Ground-state conditions that use the Hamiltonian: 6 electrons in 6 orbitals of cyanoacetylene with its C2–C3 bond stretched to 1.85 Å

Cyanoacetylene (C₃HN, SMILES C#CC#N, with its heavy atoms numbered from the left), with its C2–C3 bond stretched from 1.37 to 1.85 Å. Bond lengths in Å: C1–C2 1.20; C3–N 1.15. We keep 6 electrons in 6 localized RHF/6-31G orbitals, and freeze the other 20. Filled in the mean field: 1 = σ(C2–C3), 2 = π(C3–N), 3 = π(C1–C2). Empty: 4 = σ*(C2–C3), 5 = π*(C1–C2), 6 = π*(C3–N).

H = Σ h_pq E_pq + ½ Σ (pq|rs)(E_pq E_rs − δ_qr E_ps), where E_pq = a_p†a_q + b_p†b_q, and a and b annihilate up and down electrons. Our bounds are for this finite model, defined by these rounded integrals, with h_pq = h_qp, (pq|rs) = (qp|rs) = (rs|pq) and all others zero. Repulsion integrals under 4 were replaced by their mean field. All energies are in millihartree.
h11 = −2643, h22 = −2058, h33 = −1944, h44 = −2171, h55 = −1616, h66 = −1735, h14 = 16, h23 = −45, h25 = −6, h26 = −219, h35 = 267, h36 = −9, h56 = 18
(11|11) = 590, (11|22) = 343, (11|33) = 333, (11|44) = 593, (11|55) = 350, (11|66) = 379, (22|22) = 522, (22|33) = 177, (22|44) = 350, (22|55) = 181, (22|66) = 528, (33|33) = 478, (33|44) = 365, (33|55) = 486, (33|66) = 189, (44|44) = 636, (44|55) = 387, (44|66) = 387, (55|55) = 517, (55|66) = 193, (66|66) = 557
(12|12) = 18, (13|13) = 16, (14|14) = 168, (15|15) = 23, (16|16) = 29, (24|24) = 14, (26|26) = 162, (34|34) = 16, (35|35) = 143, (36|36) = 4, (45|45) = 26, (46|46) = 25
(11|14) = −13, (11|23) = 14, (11|26) = 104, (11|35) = −104, (11|36) = 4, (11|56) = 12, (22|14) = −92, (22|25) = 22, (22|26) = −35, (22|35) = −35, (22|36) = 21, (33|14) = 91, (33|25) = −15, (33|26) = 34, (33|35) = −6, (33|36) = −25, (33|56) = 8, (44|14) = 10, (44|23) = 13, (44|26) = 105, (44|35) = −119, (44|56) = 17, (55|14) = 101, (55|25) = −16, (55|26) = 36, (55|36) = −24, (55|56) = 8, (66|14) = −106, (66|25) = 22, (66|26) = −24, (66|35) = −40, (66|36) = 22
(12|13) = 7, (12|15) = −6, (12|16) = 22, (12|24) = −15, (12|45) = −6, (12|46) = −20, (13|15) = −18, (13|16) = 7, (13|34) = 15, (13|45) = −19, (13|46) = −7, (14|25) = −11, (14|26) = −40, (14|35) = −41, (14|36) = −16, (15|16) = −5, (15|34) = −17, (15|45) = 24, (15|46) = 5, (16|24) = −19, (16|45) = −4, (16|46) = −26, (23|26) = 10, (23|35) = −8, (24|46) = 18, (26|35) = −12, (26|56) = 10, (34|45) = −20, (35|56) = −11, (45|46) = 5

We want to raise a lower bound on the energy E of the lowest singlet by using that it is an eigenstate, and not just any state. The variational 2-RDM (two-electron reduced density matrix) lower bound, or bootstrap, is a semidefinite program. Its unknowns are the one- and two-body moments (expectation values), and it minimizes ⟨H⟩ under conditions that the true state meets. The moments that it finds, the minimizer, need not be those of any state. They can be taken real, and averaged over spin rotations and the changes of orbitals' signs that leave H unchanged. They obey the sum rules ⟨N⟩ = 6, ⟨E_pq N⟩ = 6⟨E_pq⟩ and ⟨S²⟩ = 0, with ⟨b_p†a_q S₊⟩ = 0 since S₊ = Σ a_p†b_p annihilates a singlet. The usual conditions are ⟨O†O⟩ ≥ 0 for every O that removes two electrons (the P condition), adds two (Q) or moves one (G), and each splits into a singlet and a triplet block by the spin of O. We first tried the removal, attachment and spin-flip conditions below on top of P, Q and G, with thresholds just under the exact ones, but together they closed under 1% of the gap. So, to give them more to do, we start with P and Q alone. At each step we try further conditions, going on to larger ones, up to a limit, if none gains much. We shortlist them by their results, and from that list keep the cheapest that gains at least half as much as the best.

For orbital 1, say, α1 = a1†a1, β1 = b1†b1, α1′ = 1 − α1, n1 = E11, m1 = 2 − n1, S1 is its spin, and z1, s1 and d1 project on zero, single and double occupation. A configuration lists the number of electrons in each orbital. The upper bound comes from a trial state, here the lowest singlet eigenvector, at −8445.706. Its main configurations, with their weights rounded down, are 222000 90.8%, 202002 3.1%, 220020 2.9%, 022200 1.7%, 112101 0.40%, 121110 0.38%. Numbers are computed in floating point unless they are called proved. Proved bounds are rounded outwards. Unproved energies and gains can be off by 1 in their last digit, as we round them so that they add up. Working uses the printed numbers, an expectation value given without working uses the unrounded moments, and a 0 may be a small number rounded.

If O takes the state into sectors whose energies are all at least E + Δ, then ⟨O†[H, O]⟩ ≥ Δ⟨O†O⟩. With O a combination of single annihilators (removal) or creators (attachment), this is a matrix condition on the two-body moments, as in the extended Koopmans theorem. For spin flips, O is a combination of the a_p†b_q, and we add the same inequality for O†, which cancels the three-body terms.

We need proved thresholds Δ. The trial state proves E ≤ −8445.706, and P, Q and G prove these bounds on the neighbouring sectors, all rounded outwards.
Removing an electron gives a doublet, at least −8005.412. So removal energies are at least −8005.412 − (−8445.706) ≥ 440.
Adding an electron gives a doublet, at least −8266.969. So attachment energies are at least −8266.969 − (−8445.706) ≥ 178.
Flipping a spin gives a triplet, at least −8333.776. So spin-flip energies are at least −8333.776 − (−8445.706) ≥ 111.

Step 1. P and Q give −8897.317, which leaves a gap of 451.611. We show a few of the moments, rounded, in units of 10⁻³. We mostly pick ones that differ a lot from the trial state's, or that a test below depends on.
moment | meaning | trial state | minimizer
m1 | holes in σ(C2–C3) | 48 | 992
m2 | holes in π(C3–N) | 72 | 999
m3 | holes in π(C1–C2) | 69 | 999
n4 | electrons in σ*(C2–C3) | 48 | 992
n5 | electrons in π*(C1–C2) | 68 | 999
E41 | an electron from σ(C2–C3) to σ*(C2–C3) | 8 | 0
E53 | an electron from π(C1–C2) to π*(C1–C2) | 3 | 0
Against the trial state, the minimizer changes the terms of H that move no electrons by +600.32. Among the others, it saves most on moving an electron from σ(C2–C3) to σ*(C2–C3) (−903.94), then an electron from π(C1–C2) to π*(C1–C2) (−332.06), then an electron from π(C3–N) to π*(C3–N) (−311.06).
With K = n4 + n5 + n6 electrons excited, ⟨K(K − 1)⟩/⟨K⟩ would be 1 for double excitations alone. It is 1.12 in the trial state and 2.73 in the minimizer, whose excitations come in larger bunches.

The largest Δ at which each condition holds in the trial state is 477 for removal, 227 for attachment and 236 for spin flips, and in the minimizer 447, 273 and 1. That leaves out the eigenvectors of the right-hand side's matrix with eigenvalues under 0.0001.

At each step we search separately for broken removal, attachment and spin-flip inequalities, and reserve up to two numbered tests for them in this step, and up to one in each later step, even if other kinds of test promise more. To find the other numbered tests, we scan thousands of simple inequalities at the minimizer, and pick a few that it breaks, favouring short ones with a large estimated gain. For contrast, we sometimes add one that it meets.

(1) This tests the energy of flipping a spin in π(C1–C2) and π*(C1–C2), with O = a3†b3 + a5†b5. We write out the commutator's largest terms, with the moments as plain numbers, and add the others last.
⟨[O†, [H, O]]⟩ = ⟨−32 E41n5 + (68/3) E41E53 − 24 E53m1 + (80/3) E53n4 + (76/3) E53E14 + 20 E41m3 + 16 E41E63 + …⟩ = −32(−1.1383) + (68/3)(−1.3779) − 24(−1.293) + (80/3)(1.1035) + (76/3)(−1.0387) + 20(1.2853) + 16(1.3959) + (−50.55) ≈ 36.83
⟨O†O + OO†⟩ = ⟨m3 + n5 − 2 z3 − 2 d5 + (8/3) S3·S5⟩ = 1.9885
With Δ = 111, ⟨[O†, [H, O]]⟩ − Δ⟨O†O + OO†⟩ = 36.83 − 111(1.9885) ≈ −183.89, which is impossible. The trial state gives 5.63.

(2) Let T = S2 + S3 + S4 + S5 + S6, the spin of orbitals 2, 3, 4, 5 and 6, and X = s2 + s3 + s4 + s5 + s6 − 4. If all are singly occupied, X = 1 and a spin is left over, so T² ≥ ¾. Otherwise X ≤ 0. So T² ≥ ¾X.
⟨T² − ¾X⟩ = ⟨3 + 2 S2·S3 + 2 S2·S4 + 2 S2·S5 + 2 S2·S6 + 2 S3·S4 + 2 S3·S5 + 2 S3·S6 + 2 S4·S5 + 2 S4·S6 + 2 S5·S6⟩ = 3000 + 2(−268) + 2(−137) + 2(−190) + 2(3) + 2(−115) + 2(3) + 2(−179) + 2(−225) + 2(−258) + 2(−126) = 16, so it holds. The trial state gives 2985.

Erdahl's T2 condition is ⟨O†O + OO†⟩ ≥ 0 for any sum O of products of a creator followed by two annihilators. The three-body terms cancel. Braces limit O to some orbitals.
A condition's cost is its number of Lagrange multipliers: one for an equation or inequality, and r(r + 1)/2 for each spin block with r rows, which makes 2034 for P, Q and G. Its least eigenvalue is that of its matrix at the current minimizer, in the moments' units, with a row for each distinct product of operators. Its gain is the rise in the bound when we add it and solve again.
To search for good orbitals for a type of condition, we estimate the gains of many choices, solve with up to three of the most promising, and list the best. Other candidates may just take the orbitals of a numbered test. In all we solve with 10 conditions, and list 8.
condition | cost | least eigenvalue | gain
(1) alone | 1 | – | 189.974
(2) alone | 1 | – | 0.000
attachment energies ≥ 178 | 21 | – | 0.000
removal energies ≥ 440 | 21 | – | 0.000
T2 on {1,3} | 39 | −297 | 7.048
triplet G | 666 | −965 | 131.649
singlet G | 666 | −1996 | 432.812
spin-flip energies ≥ 111 | 666 | – | 257.512
We keep singlet G, and the gap falls to 18.799.

Step 2.
moment | meaning | trial state | minimizer
d5 | π*(C1–C2) doubly occupied | 32 | 36
m1m2 | holes in σ(C2–C3) times holes in π(C3–N) | 8 | 118
m1n6 | holes in σ(C2–C3) times electrons in π*(C3–N) | 9 | 118
E41² | a pair from σ(C2–C3) to σ*(C2–C3) | −274 | −346
E51E43 | electrons from σ(C2–C3) to π*(C1–C2) and from π(C1–C2) to σ*(C2–C3) | 55 | 274
⟨K(K − 1)⟩/⟨K⟩ is 3.81, against 1.12 in the trial state.

(3) This tests the energy of flipping a spin in σ*(C2–C3), π*(C1–C2) and π*(C3–N), with O = a4†b4 + a5†b5 + a6†b6.
⟨[O†, [H, O]]⟩ = ⟨−32 E51E43 − 28 E61E42 + (328/3) E53E14 + 32 E41E53 + (320/3) E62E14 + 28 E41E62 + (64/3) E41E63 + …⟩ = −32(0.2745) − 28(0.29) + (328/3)(−0.0239) + 32(0.0739) + (320/3)(−0.0204) + 28(0.0642) + (64/3)(0.0741) + 3.13 ≈ −12.82
⟨O†O + OO†⟩ = ⟨n4 + n5 + n6 − 2 d4 − 2 d5 − 2 d6 + (8/3) S4·S5 + (8/3) S4·S6 + (8/3) S5·S6⟩ = −0.0084
With Δ = 111, ⟨[O†, [H, O]]⟩ − Δ⟨O†O + OO†⟩ = −12.82 − 111(−0.0084) ≈ −11.89, which is impossible. The trial state gives 2.19. Mixing in 11.89/14.08 ≈ 84% of the trial state would repair it, so alone it can close at most that much of the gap.

(4) W = S4·S5 − 2 S1·S5 vanishes unless π*(C1–C2) has an unpaired electron. If only orbital 4 has one too, W ≥ −¾, and if only 1 has, W ≥ −½. If both have, W is −¼ in the quartet and ¼ ± ½√7 in the doublets. So, rounding down, W ≥ −(9/8) s5.
⟨(9/8) s5 + S4·S5 − 2 S1·S5⟩ = (9/8)(1) + (−4) − 2(4) ≈ −10.9, which is impossible. The trial state gives 2.4. So alone it can close at most 10.9/13.3 ≈ 82% of the gap.

We can ask that a few orbitals have a positive reduced density matrix, with only the electron numbers and spins that the other orbitals can complete. Its higher moments are new unknowns, shared with any other condition on those orbitals. The stability condition is ⟨[O†, [H, O]]⟩ ≥ 0 for every combination O of the E_pq, which keeps N and S and so can't lower the energy. A density matrix has a row for each allowed state. Higher moments are chosen to make the least eigenvalue as large as possible, even where kept conditions share them.
condition | cost | least eigenvalue | gain
(3) alone | 1 | – | 1.236
(4) alone | 1 | – | 0.490
attachment energies ≥ 178 | 21 | – | 0.000
removal energies ≥ 440 | 21 | – | 0.000
density matrix of {1,4,5} | 105 | −2.2 | 4.321
spin-flip energies ≥ 111 | 666 | – | 1.701
stability condition | 666 | – | 0.000
triplet G | 666 | −58 | 10.787
The last addition has cut the gain of spin-flip energies ≥ 111 from 257.512 to 1.701. We keep triplet G, and the gap falls to 8.012.

Step 3. The unit is now 10⁻⁴.
moment | meaning | trial state | minimizer
d5 | π*(C1–C2) doubly occupied | 316 | 357
m1n4 | holes in σ(C2–C3) times electrons in σ*(C2–C3) | 864 | 1078
m2n5 | holes in π(C3–N) times electrons in π*(C1–C2) | 60 | 349
n5n6 | electrons in π*(C1–C2) times electrons in π*(C3–N) | 57 | 356
E41² | a pair from σ(C2–C3) to σ*(C2–C3) | −2742 | −2972
⟨K(K − 1)⟩/⟨K⟩ is 1.78, against 1.12 in the trial state.

(5) The spin of σ(C2–C3) can couple to π*(C1–C2) only while that holds one electron, and S1·S5 is −¾ in a singlet and ¼ in a triplet. So S1·S5 ≤ ¼ s5.
⟨¼ s5 − S1·S5⟩ = ¼(20) − 15 = −10, which is impossible. The trial state gives 10.8. So alone it can close at most 10/20.8 ≈ 48% of the gap.

T1 is like T2, but for products of three annihilators.
(6) This tests the amplitude for moving two electrons from π(C3–N) and σ*(C2–C3) to σ(C2–C3) and π*(C3–N) with the T1 operators u = a1a4b6, v = a1b4a6, w = b1a4a6 and x = a2a4b4, writing (u,v) for ⟨u†v + vu†⟩.
(u,u) = ⟨α1α4β6 + α1′α4′β6′⟩ = ⟨½ m1 − ¼ m1n4 − ¼ m1n6 + ¼ n4n6 + ⅓ S1·S4 − ⅓ S1·S6 − ⅓ S4·S6⟩ = −5, which is already impossible
(v,v) = ⟨α1β4α6 + α1′β4′α6′⟩ = ⟨½ m1 − ¼ m1n4 − ¼ m1n6 + ¼ n4n6 − ⅓ S1·S4 + ⅓ S1·S6 − ⅓ S4·S6⟩ = 21
(w,w) = ⟨β1α4α6 + β1′α4′α6′⟩ = ⟨½ m1 − ¼ m1n4 − ¼ m1n6 + ¼ n4n6 − ⅓ S1·S4 − ⅓ S1·S6 + ⅓ S4·S6⟩ = 4
(x,x) = ⟨α2α4β4 + α2′α4′β4′⟩ = ⟨½ m2 + d4 − ½ m2n4⟩ = 530
(u,v) = ⟨−a4†b6†b4a6⟩ = ⟨⅔ S4·S6⟩ = −9
(u,w) = ⟨−a1†b6†b1a6⟩ = ⟨⅔ S1·S6⟩ = 8
(u,x) = ⟨a1†b6†b4a2⟩ = ⟨⅓ E12E64 + ⅙ E62E14⟩ = 140
(v,w) = ⟨−a1†b4†b1a4⟩ = ⟨⅔ S1·S4⟩ = −19
(v,x) = ⟨−a1†a6†a4a2⟩ = ⟨−⅙ E12E64 + ⅙ E62E14⟩ = −121
(w,x) = ⟨−a6†b1†b4a2⟩ = ⟨−⅙ E12E64 − ⅓ E62E14⟩ = −19
For O = 3u − 2v − w − x, (O,O) = 9(−5) + 4(21) + 4 + 530 − 12(−9) − 6(8) − 6(140) + 4(−19) + 4(−121) + 2(−19) = −805, which is impossible. The trial state gives 160.

Three sets in braces give the orbitals for each of O's three factors. Doublet or quartet limits O to that spin.
We solve with 18 conditions, and list 12.
condition | cost | least eigenvalue | gain
(5) alone | 1 | – | 0.092
(6) with any coefficients | 10 | −56 | 0.740
removal energies ≥ 440 | 21 | – | 0.000
attachment energies ≥ 178 | 21 | – | 0.000
T1 on {4}{1,2}{4,6} | 24 | −56 | 0.847
(5) for every choice of orbitals | 30 | – | 0.220
T2 on {1,5} | 39 | −10 | 0.057
quartet T2 on {1,2,6}†{1,4,6}{2,4,6} | 171 | −53 | 1.797
T1 on {1,2}{1,4,6}{2,4,6} | 181 | −58 | 2.511
density matrices of {1,2,6} and {1,4,6} | 210 | −1.8 | 0.845
T1 on {1,2,4,6} | 220 | −58 | 2.525
spin-flip energies ≥ 111 | 666 | – | 0.000
We keep quartet T2 on {1,2,6}†{1,4,6}{2,4,6}, and the gap falls to 6.215.

Step 4.
moment | meaning | trial state | minimizer
m1m3 | holes in σ(C2–C3) times holes in π(C1–C2) | 76 | 286
m3n4 | holes in π(C1–C2) times electrons in σ*(C2–C3) | 80 | 263
m3n6 | holes in π(C1–C2) times electrons in π*(C3–N) | 63 | 424
n5n6 | electrons in π*(C1–C2) times electrons in π*(C3–N) | 57 | 401
E51E43 | electrons from σ(C2–C3) to π*(C1–C2) and from π(C1–C2) to σ*(C2–C3) | 549 | 984
Against the trial state, the minimizer changes the terms of H that move no electrons by +8.16. Among the others, it saves most on moving two electrons from σ(C2–C3) and π(C1–C2) to σ*(C2–C3) and π*(C1–C2) (−2.12), then two electrons from σ(C2–C3) and π(C3–N) to σ*(C2–C3) and π*(C3–N) (−2.05), then a pair from σ(C2–C3) to σ*(C2–C3) (−2.00).
⟨K(K − 1)⟩/⟨K⟩ is 1.70, against 1.12 in the trial state.

(7) This tests the amplitude for moving two electrons from π(C1–C2) and σ*(C2–C3) to σ(C2–C3) and π*(C1–C2) with the T2 operators u = E15a3, v = E13a5, w = E45a5 and x = E31a5.
(u,u) = ⟨m3 − ½ m1m3 + ½ m1n5 − ½ m3n5 − 2 S1·S5⟩ = −19, which is already impossible
(v,v) = ⟨m3 − ½ m1m3 + ½ m1n5 − ½ m3n5 − 2 S1·S3⟩ = 80
(w,w) = ⟨½ n4 + d5 − ½ n4n5⟩ = 525
(x,x) = ⟨m1 − ½ m1m3 − ½ m1n5 + ½ m3n5 − 2 S1·S3⟩ = 1074
(u,v) = ⟨−½ m3 + ¼ m1m3 − ¼ m1n5 + ¼ m3n5 + S1·S3 + S1·S5 − S3·S5⟩ = −22
(u,w) = ⟨−½ E13E54 − ½ E53E14⟩ = −163
(u,x) = ⟨−½ E31²⟩ = −64
(v,w) = ⟨½ E13E54⟩ = 271
(v,x) = ⟨E31²⟩ = 128
(w,x) = ⟨½ E31E54⟩ = 31
For O = 6u − 5v + 4w + x, (O,O) = 36(−19) + 25(80) + 16(525) + 1074 − 60(−22) + 48(−163) + 12(−64) − 40(271) − 10(128) + 8(31) = −8354, which is impossible. The trial state gives 1961. So alone it can close at most 8354/10315 ≈ 81% of the gap.

(8) An odd number of electrons in π(C1–C2), σ*(C2–C3) and π*(C1–C2) leaves a net spin. With Y = m3 − n4 − n5 + 1 and T = S3 − S4 − S5, Y + 2Tz is odd, so its square is at least 1, and averaging over rotations gives 3Y² + 4T² ≥ 3.
⟨Y²⟩ = ⟨1 + 3 m3 − n4 − n5 + 2 z3 + 2 d4 + 2 d5 − 2 m3n4 − 2 m3n5 + 2 n4n5⟩ = 10000 + 3(760) − 556 − 751 + 2(349) + 2(241) + 2(353) − 2(263) − 2(1445) + 2(212) = 9867
⟨T²⟩ = ⟨¾ s3 + ¾ s4 + ¾ s5 − 2 S3·S4 − 2 S3·S5 + 2 S4·S5⟩ = ¾(63) + ¾(74) + ¾(46) − 2(11) − 2(0) + 2(−37) ≈ 41
⟨3Y² + 4T² − 3⟩ = 3(9867) + 4(41) − 30000 = −235, which is impossible. The trial state gives 124.

We solve with 30 conditions, and list 12. From a long list like this one we also drop some at random, but never the best of all.
condition | cost | least eigenvalue | gain
(7) alone | 1 | – | 0.666
attachment energies ≥ 178 | 21 | – | 0.000
removal energies ≥ 440 | 21 | – | 0.000
(8) for every choice of orbitals | 60 | – | 0.061
density matrix of {3,4,5} | 105 | −0.99 | 0.180
T2 on {1,3,4}†{5}{1,3,5} | 141 | −45 | 0.807
T1 on {1,2,4,6} | 220 | −20 | 0.730
T1 on {1,3,4,5} | 220 | −45 | 1.630
T2 on {3,4,5,6}†{1,4}{1,4,5} | 606 | −52 | 1.298
spin-flip energies ≥ 111 | 666 | – | 0.000
T1 on {1,3,4,5,6} | 875 | −53 | 2.624
T2 on {1,3,4,5}†{4,5}{1,3,4,5} | 1386 | −64 | 1.569
We keep T1 on {1,3,4,5}, and the gap falls to 4.585.

Step 5.
moment | meaning | trial state | minimizer
m1n6 | holes in σ(C2–C3) times electrons in π*(C3–N) | 88 | 210
m2m3 | holes in π(C3–N) times holes in π(C1–C2) | 53 | 440
m3n6 | holes in π(C1–C2) times electrons in π*(C3–N) | 63 | 454
n4n6 | electrons in σ*(C2–C3) times electrons in π*(C3–N) | 80 | 208
E61E42 | electrons from σ(C2–C3) to π*(C3–N) and from π(C3–N) to σ*(C2–C3) | 655 | 885
⟨K(K − 1)⟩/⟨K⟩ is 1.67, against 1.12 in the trial state.

(9) This tests the amplitude for moving two electrons from π(C3–N) and σ*(C2–C3) to σ(C2–C3) and π*(C3–N) with the T2 operators u = E42a6, v = E46a2 and w = E12a2.
(u,u) = ⟨n6 + ½ m2n4 − ½ m2n6 − ½ n4n6 − 2 S2·S4⟩ = 4
(v,v) = ⟨n6 + ½ m2n4 − ½ m2n6 − ½ n4n6 − 2 S4·S6⟩ = 78
(w,w) = ⟨½ m1 + z2 − ½ m1m2⟩ = 524
(u,v) = ⟨−½ n6 − ¼ m2n4 + ¼ m2n6 + ¼ n4n6 + S2·S4 − S2·S6 + S4·S6⟩ = −28
(u,w) = ⟨−½ E12E64 − ½ E62E14⟩ = −139
(v,w) = ⟨½ E12E64⟩ = 246
For O = 3u − 3v + 2w, (O,O) = 9(4) + 9(78) + 4(524) − 18(−28) + 12(−139) − 12(246) = −1282, which is impossible. The trial state gives 437. So alone it can close at most 1282/1719 ≈ 75% of the gap.

(10) This tests the amplitude for moving two electrons from π(C3–N) and σ*(C2–C3) to σ(C2–C3) and π*(C3–N) with the T1 operators u = b1a2a6, v = a2b2a4 and w = b1a2a5.
(u,u) = ⟨β1α2α6 + β1′α2′α6′⟩ = ⟨½ n6 + ¼ m1m2 − ¼ m1n6 − ¼ m2n6 − ⅓ S1·S2 − ⅓ S1·S6 + ⅓ S2·S6⟩ = 22
(v,v) = ⟨α2β2α4 + α2′β2′α4′⟩ = ⟨½ n4 + z2 − ½ m2n4⟩ = 527
(w,w) = ⟨β1α2α5 + β1′α2′α5′⟩ = ⟨½ n5 + ¼ m1m2 − ¼ m1n5 − ¼ m2n5 − ⅓ S1·S2 − ⅓ S1·S5 + ⅓ S2·S5⟩ = 269
(u,v) = ⟨−a6†b1†b2a4⟩ = ⟨−⅓ E12E64 − ⅙ E62E14⟩ = −128
(u,w) = ⟨a6†a5 − a6†a5β1′ − a6†a5α2′⟩ = ⟨½ E65 − ⅓ E65m1 − ⅙ E65m2 + ⅙ E61E15 − ⅙ E62E25⟩ = −56
(v,w) = ⟨−a5†b1†b2a4⟩ = ⟨−⅓ E12E54 − ⅙ E52E14⟩ = −7
For O = 7u + 2v + w, (O,O) = 49(22) + 4(527) + 269 + 28(−128) + 14(−56) + 4(−7) = −941, which is impossible. The trial state gives 500. So alone it can close at most 941/1441 ≈ 65% of the gap.

T2′ extends T2 by letting each of its two squares add its own single annihilators, on any of the same orbitals, to O.
We solve with 20 conditions, and list 12.
condition | cost | least eigenvalue | gain
(9) alone | 1 | – | 0.175
(10) alone | 1 | – | 0.207
(9) with any coefficients | 6 | −58 | 0.176
removal energies ≥ 440 | 21 | – | 0.000
attachment energies ≥ 178 | 21 | – | 0.000
T1 on {2}{1,2}{4,5,6} | 51 | −33 | 0.485
T2 on {2,4,6} | 423 | −17 | 0.048
spin-flip energies ≥ 111 | 666 | – | 0.000
T2 on {1,2,4,6} | 2380 | −44 | 1.032
all of T1 | 2695 | −74 | 3.110
T2′ on {1,2,4,6} | 2928 | −60 | 1.112
T2′ on {1,2,3,4,6}†{1,2}{4,5,6} | 3093 | −51 | 1.658
We keep all of T1, and the gap falls to 1.475.

How much does the threshold matter? The least spin-flip energy, from the sectors' lowest eigenvalues, is 234.4. We impose the spin-flip condition with several thresholds, valid or not.
Δ | bound at the start | with our other additions
11 | −8878.241 | −8447.181
111 | −8639.805 | −8447.181
240 | −8562.456 | −8447.156
255 | −8547.896 | −8370.596
335 | over 100 above the trial state | over 100 above the trial state
From Δ = 255 on, a result lies above the trial state's −8445.706. So a threshold that is only guessed can give a false bound.

Our five additions cost 4418. Leaving out each addition in turn would lose 9.170, 1.961, 0.000, 0.000 and 3.110. So T1 on {1,3,4,5}, for one, could now be dropped. For comparison, P, Q and G leave 8.012 alone, or 0.201 with all of T2′.

For the conditions that we kept, the Lagrange multipliers write H as a constant plus terms with nonnegative expectation values (a sum-of-squares certificate, too long to print). Rounding them and the trial state, checking in exact arithmetic and rounding the result outwards proves −8447.182 ≤ E ≤ −8445.706.
Evaluating the certificate in the trial state shows where the remaining gap is, rounded so as to add up: 0.091 in P, 0.036 in Q, 0.505 in singlet G, 0.187 in triplet G and 0.656 in all of T1. The other conditions have under 0.001 each.